Ground-state phase diagram of the 4-state Potts model on the star lattice

The infinite star lattice has sites (0,−5), (−5,0), (5,0), (3,1), (1,3), (0,5), repeated with periods (4,4) and (−4,8), with metric R² = x² + xy + y². Each site has one of 4 colours s, and H = Σ J δ(sᵢ, sⱼ), counting each pair once, with couplings labelled by symmetry class.

class | R² | example | pairs per site
1 | 3 | (5,0) to (3,1) | 1
2 | 4 | (3,1) to (1,3) | 1/2
5 | 27 | (7,0) to (1,3) | 1

Bound the ground-state energy per site, E₀, for all real J₁, J₂ and J₅.

With spatial averages P = ⟨δ(sᵢ, sⱼ)⟩, the energy per site is E = J₁P₁ + (1/2)J₂P₂ + J₅P₅. An inequality that holds in every state of a small cluster can be averaged over all the cluster's symmetry images. That makes it a linear constraint on these moments in any configuration, periodic or not. Below, a, b, c, … are the values on a cluster's sites, in order, and brackets give the classes of their pairs.

On the 4-site cluster a (5,0), b (3,1), c (1,3), d (7,0) [ab in class 1; bc, da in 2; cd in 5], one of a = b, b = c, c ≠ d, d = a must fail. Their failure rates obey (1 − P₁) + 2(1 − P₂) + (P₅) ≥ 1, or L₁ = 2 − P₁ − 2P₂ + P₅ ≥ 0.
On the 4-site cluster a (5,0), b (7,0), c (1,3), d (3,1) [da in 1; ab, cd in 2; bc in 5], one of a = b, b = c, c = d, d ≠ a must fail. Their failure rates obey 2(1 − P₂) + (1 − P₅) + (P₁) ≥ 1, or L₂ = 2 + P₁ − 2P₂ − P₅ ≥ 0.
On (5,0), (3,1), (1,3) [ab in 1; bc in 2; ac in a further class 3, with R² = 13], weights 1, −1, 1 give ⟨Σ N²⟩ = 3 − 2P₁ − 2P₂ + 2P₃ ≥ 1, or 1 − P₁ − P₂ + P₃ ≥ 0. Here N is the total weight of the sites of one colour, and 4 integers with a given sum have the least Σ N² when as equal as possible. On a (4,−3), b (7,0), c (3,1), d (1,3) [cd in 2; ac, bc in 3; ab, ad, bd in 5], weights 1, 1, −1, 1 give ⟨Σ N²⟩ = 4 − 2P₂ + 6P₅ − 4P₃ ≥ 1+1, or 1 − P₂ + 3P₅ − 2P₃ ≥ 0. Adding these two with weights 2 and 1 cancels P₃ and leaves L₃ = 3 − 2P₁ − 3P₂ + 3P₅ ≥ 0.
On (7,0), (3,1), (1,3) [bc in 2; ab in 3; ac in 5], weights 1, 1, −1 give ⟨Σ N²⟩ = 3 − 2P₂ − 2P₅ + 2P₃ ≥ 1, or 1 − P₂ − P₅ + P₃ ≥ 0. On a (4,−1), b (5,0), c (3,1), d (1,3) [ab, ac, bc in 1; cd in 2; ad, bd in 3], weights 1, 1, 1, −1 give ⟨Σ N²⟩ = 4 + 6P₁ − 2P₂ − 4P₃ ≥ 1+1, or 1 + 3P₁ − P₂ − 2P₃ ≥ 0. Adding these two with weights 2 and 1 cancels P₃ and leaves L₄ = 3 + 3P₁ − 3P₂ − 2P₅ ≥ 0.

These, with the obvious P₁ ≥ 0, 1 − P₁ ≥ 0, P₂ ≥ 0, P₅ ≥ 0 and 1 − P₅ ≥ 0, enclose a polytope with 10 vertices. As E is linear, its least value at a vertex bounds E₀ from below.

vertex | k with Lₖ = 0 | P₁ | P₂ | P₅ | E
I | 1, 2 | 1 | 1 | 1 | (2J₁ + J₂ + 2J₅)/2
II | – | 1 | 0 | 1 | J₁ + J₅
III | 1, 2, 3, 4 | 0 | 1 | 0 | J₂/2
IV | – | 0 | 0 | 0 | 0
V | 1, 3 | 1 | 2/3 | 1/3 | (3J₁ + J₂ + J₅)/3
VI | 2, 4 | 1/3 | 2/3 | 1 | (J₁ + J₂ + 3J₅)/3
VII | 3 | 1 | 1/3 | 0 | (6J₁ + J₂)/6
VIII | 4 | 0 | 1/3 | 1 | (J₂ + 6J₅)/6
IX | – | 1 | 0 | 0 | J₁
X | – | 0 | 0 | 1 | J₅

Periodic structures realize these:
I: colour 1 everywhere.
II: colour 1 where x − y ≡ 1 mod 3; otherwise colour 2 (6-site cell).
III: colour 1 where 4x − y ≡ 4, 8 mod 12; colour 2 for 5, 7; otherwise colour 3 (6-site cell).
IV: colour 1 where 4x − y ≡ 11 mod 12; colour 2 for 7; colour 3 for 4, 5; otherwise colour 4 (6-site cell).
V: colour 1 where x − y ≡ 1, 3, 6 mod 8; otherwise colour 2 (12-site cell).
VI: colour 1 where x − y ≡ 1, 2, 3 mod 8; otherwise colour 2 (12-site cell).
VII: colour 1 at (4,−1), (5,0), (3,1), (1,3), (−1,4), (0,5); colour 2 at (−3,−1), (7,0), (−4,1), (−4,3), (−3,4), (7,5); otherwise colour 3, with periods (12,0), (0,12) (18-site cell).
VIII: colour 1 at (4,−3), (7,0), (3,1), (1,3), (−3,4), (0,7); colour 2 at (−1,−3), (5,0), (−4,1), (−4,3), (−1,4), (5,7); otherwise colour 3, with periods (12,0), (0,12) (18-site cell).
IX: colour 1 at (0,−5), (1,−4), (−1,−3), (1,3), (−1,4), (0,5); colour 2 at (5,−5), (3,−4), (4,−3), (−4,3), (−3,4), (−5,5); colour 3 at (−3,−1), (4,−1), (−5,0), (5,0), (−4,1), (3,1); otherwise colour 4, with periods (8,8), (−8,16) (24-site cell).
X: colour 1 at (−1,−3), (4,−3), (7,0), (−4,3), (1,3), (1,8); colour 2 at (1,−9), (1,−4), (4,−1), (−9,1), (−4,1), (−1,4); colour 3 at (3,−4), (−3,−1), (3,1), (8,1), (−3,4), (0,7); otherwise colour 4, with periods (8,8), (−8,16) (24-site cell).

As all 10 are realized, the bound is always exact. A realized vertex is a ground state wherever no adjacent vertex (in brackets) is lower, for example:
IV: J₂ ≥ 0 (III), J₁ ≥ 0 (IX), J₅ ≥ 0 (X).
V: J₂ + 4J₅ ≥ 0 (I), J₂ ≥ 6J₁ + 2J₅ (III), J₂ + 2J₅ ≤ 0 (VII).
VI: 4J₁ + J₂ ≥ 0 (I), J₂ ≥ 2J₁ + 6J₅ (III), 2J₁ + J₂ ≤ 0 (VIII).
VII: J₂ ≥ 3J₁ (III), J₂ + 2J₅ ≥ 0 (V), J₂ ≤ 0 (IX).
VIII: J₂ ≥ 3J₅ (III), 2J₁ + J₂ ≥ 0 (VI), J₂ ≤ 0 (X).
IX: J₅ ≥ 0 (II), J₁ ≤ 0 (IV), J₂ ≥ 0 (VII).
X: J₁ ≥ 0 (II), J₅ ≤ 0 (IV), J₂ ≥ 0 (VIII).

The last table starts from the box in which each moment has its own range, and admits the Lₖ by cluster size. It counts the region's vertices and those that a structure realizes. The searches whose results were kept took 0.05 s, with candidate clusters and inequalities already listed.

inequalities | vertices | realized | relative volume
none | 8 | 6 | 1.23
up to 4 sites | 10 | 10 | 1.00